Bounds on the magnetization curve of the spin-1 Heisenberg antiferromagnet on the maple-leaf lattice with centred hexagons, J = (2/3, 3/4, 1, 1/4)

Spins 1 sit on the infinite maple-leaf lattice with centred hexagons. Its 2D cell has seven sites (A1 to A6, B), and A5(0,−1) is A5 shifted by (0,−1) cells. Each cell's 21 bonds form four symmetry classes:
class 1, J₁ = 2/3: A1–A3, A1–A4, A2–A5(0,−1), A2–A6(0,−1), A3–A4, A5–A6 (making triangles)
class 2, J₂ = 3/4: A1–A2, A3–A6, A4–A5(1,0) (making dimers)
class 3, J₃ = 1: A1–A5(1,0), A1–A6(0,−1), A2–A3, A2–A4(−1,−1), A3–A5, A4–A6 (making hexagons)
class 4, J₄ = 1/4: A1–B(1,0), A2–B, A3–B, A4–B(1,1), A5–B, A6–B(1,1) (spokes, making six-arm stars)
H = Σ J Sᵢ·Sⱼ − h Σ Sᶻᵢ counts each bond once, with ħ = 1. Bound the ground-state energy per site e at every h ≥ 0, and the field h* at which all spins become polarized.

Decimal bounds and ranges are rounded outwards (lower ends down, upper ends up), the cone's coefficient of sin²θ up and its highest h down. Gaps and the trial energy's size come from the rounded bounds.

Let c₁, c₂, c₃, c₄ be the mean of ⟨S·S⟩ over each class, and m that of ⟨Sᶻ⟩, which by site letter is m = (6/7)m(A) + (1/7)m(B). Then e = (4/7)c₁ + (9/28)c₂ + (6/7)c₃ + (3/14)c₄ − hm. A piece with total spin T has Tᶻ ≤ T, so any rising line under its levels, plotted against T, is an operator inequality in Tᶻ. Averaged over the piece's symmetry copies, it holds for these means in any state. S₁, S₂, … are a piece's spins as listed, and a sum of spins shares its letter with its quantum number.

The bond A1–A3 has levels −2, −1, 1 at T = 0, 1, 2, so c₁ ≥ max[−2, 2m(A) − 2, 4m(A) − 3].
The bond A1–A2 likewise gives c₂ ≥ max[−2, 2m(A) − 2, 4m(A) − 3].
The bond A1–A5(1,0) likewise gives c₃ ≥ max[−2, 2m(A) − 2, 4m(A) − 3].
The bond A1–B(1,0) likewise gives c₄ ≥ max[−2, m(A) + m(B) − 2, 2m(A) + 2m(B) − 3].
(a) On the triangle {A1, A2, A3}, T = S₁+S₂+S₃ gives S₁·S₂ + S₁·S₃ + S₂·S₃ = (1/2)T(T+1) − 3. Its lowest level for each T is −3, −2, 0, 3 at T = 0, 1, 2, 3, and Tᶻ averages to 3m(A). So
  c₁ + c₂ + c₃ ≥ max[−3, 3m(A) − 3, 6m(A) − 4, 9m(A) − 6].
(b) The triangle {A1, A3, A4} has the levels of (a), and Tᶻ averages to 3m(A). So
  3c₁ ≥ max[−3, 3m(A) − 3, 6m(A) − 4, 9m(A) − 6].
(c) The triangle {A1, A6(0,−1), B(1,0)} has the levels of (a), and Tᶻ averages to 2m(A) + m(B). So
  c₃ + 2c₄ ≥ max[−3, 2m(A) + m(B) − 3, 4m(A) + 2m(B) − 4, 6m(A) + 3m(B) − 6].
(d) On the 5-site piece {A1, A5(1,0), A2, A3, A6(0,−1)}, K = S₄+S₅, L = S₃+K, M = S₂+L and T = S₁+M give 2S₁·M + S₃·K = T(T+1) − M(M+1) + (1/2)L(L+1) − (1/2)K(K+1) − 3. Its lowest level for each T is −7, −9, −9, −8, 0, 10 at T = 0, 1, 2, 3, 4, 5, and Tᶻ averages to 5m(A). So
  3c₁ + 2c₂ + 5c₃ ≥ max[−9, 5m(A) − 11, 40m(A) − 32, 50m(A) − 40].

Minimizing e under these, with c₁ ≤ 1, c₂ ≤ 1, c₃ ≤ 1, c₄ ≤ 1, |m(A)| ≤ 1 and |m(B)| ≤ 1, gives a broken line:
h | optimal c₁, c₂, c₃, c₄ | optimal m(A), m(B) | e ≥
0 to 3/8 | −1, −4/3, −2/3, −7/6 | 0, 0 | −51/28
3/8 to 3/4 | −9/13, 0, −18/13, −21/26 | 4/13, −8/13 | −639/364 − (16/91)h
3/4 to 3/2 | −9/13, 0, −18/13, −4/13 | 4/13, 5/13 | −150/91 − (29/91)h
3/2 to 35/12 | −9/13, 0, −18/13, 4/13 | 4/13, 1 | −138/91 − (37/91)h
35/12 to 13/3 | −2/3, 0, −4/3, 1/3 | 1/3, 1 | −61/42 − (3/7)h
13/3 to 67/12 | −1/3, 1/3, −1, 1/2 | 1/2, 1 | −5/6 − (4/7)h
67/12 to 7 | 0, 1/3, −1/3, 2/3 | 2/3, 1 | −1/28 − (5/7)h
above 7 | 1, 1, 1, 1 | 1, 1 | 55/28 − h
As e is concave in h, and its slope is at least −1, only the corners need proof, each by a positive combination of the inequalities. For example:
  h = 0: e = (1/28)(c₁ + c₂ + c₃) + (3/28)c₁ + (3/28)(c₃ + 2c₄) + (1/7)(3c₁ + 2c₂ + 5c₃) ≥ −3/28 − 3/28 − 9/28 − 9/7 = −51/28
  h = 35/12: e = (17/84)(−m(B)) + (3/7)(c₃ − 2m(A)) + (9/28)(c₁ + c₂ + c₃ − 3m(A)) + (1/4)(c₁ − m(A)) + (3/28)(c₃ + 2c₄ − 4m(A) − 2m(B)) ≥ −17/84 − 6/7 − 27/28 − 1/4 − 3/7 = −227/84
  h = 7: e = (19/28)(−m(B)) + (3/7)(c₃ − 4m(A)) + (9/28)(c₁ + c₂ + c₃ − 9m(A)) + (1/4)(c₁ − 3m(A)) + (3/28)(c₃ + 2c₄ − 6m(A) − 3m(B)) ≥ −19/28 − 9/7 − 27/14 − 1/2 − 9/14 = −141/28

Trial states give upper bounds. In the cone state the spins have azimuth 0° at A1, 90° at A2, 240° at A3, 120° at A4, 90° at A5, 330° at A6, 330° at B, advancing by 120° and 120° per cell along the axes, and one polar angle θ. So e ≤ −1.0815 sin²θ + (55/28) cos²θ − h cos θ, which is least at cos θ ≈ 0.1642 h, up to 1.
State 1 has all spins up: c₁ = 1, c₂ = 1, c₃ = 1, c₄ = 1 and m = 1, so e ≤ 55/28 − h.

The pieces are added one at a time below. Gaps are relative to 1.081, the size of the trial energy at h = 0. The last column is what the inequalities allow once e is at most the trial energy, before that is rounded.
h | e ≥ from bonds | with (a) | with (b) | with (c) | with (d) | e ≤ | gap | m over its saturated value
0 | −3.929 | −2.965 | −2.715 | −2.393 | −1.822 | −1.081 (cone) | 69% | ≤ 0.52
1 | −3.929 | −2.965 | −2.715 | −2.429 | −1.968 | −1.163 (cone) | 74% | ≤ 0.63
2 | −4.000 | −3.036 | −2.786 | −2.572 | −2.330 | −1.409 (cone) | 85% | ≤ 0.73
3 | −4.143 | −3.179 | −2.929 | −2.739 | −2.739 | −1.820 (cone) | 85% | ≤ 0.81
4 | −4.286 | −3.477 | −3.310 | −3.167 | −3.167 | −2.394 (cone) | 72% | 0.15 to 0.89
5 | −4.608 | −3.965 | −3.798 | −3.691 | −3.691 | −3.133 (cone) | 52% | 0.29 to 0.96
6 | −5.179 | −4.536 | −4.393 | −4.322 | −4.322 | −4.036 (cone) | 26% | 0.43 to 1.00

Above h = 7 the lower bound equals the polarized state's energy, so h* ≤ 7. The cone is lower than that state up to h = 6.091. Small tilts εu, with u = 4, 4, −6, 7, 7, −6, 0 on A1, A2, A3, A4, A5, A6, B and reversed with each step along the first axis, do better. As Σ(uᵢ − uⱼ)² is 556, 196, 780 and 202 by class, they change a cell's energy by ε²/2 times hΣSᵢuᵢ² − ΣJSᵢSⱼ(uᵢ − uⱼ)² = 202h − 8089/6, which is negative for h < 8089/1212. So 6.674 ≤ h* ≤ 7.000.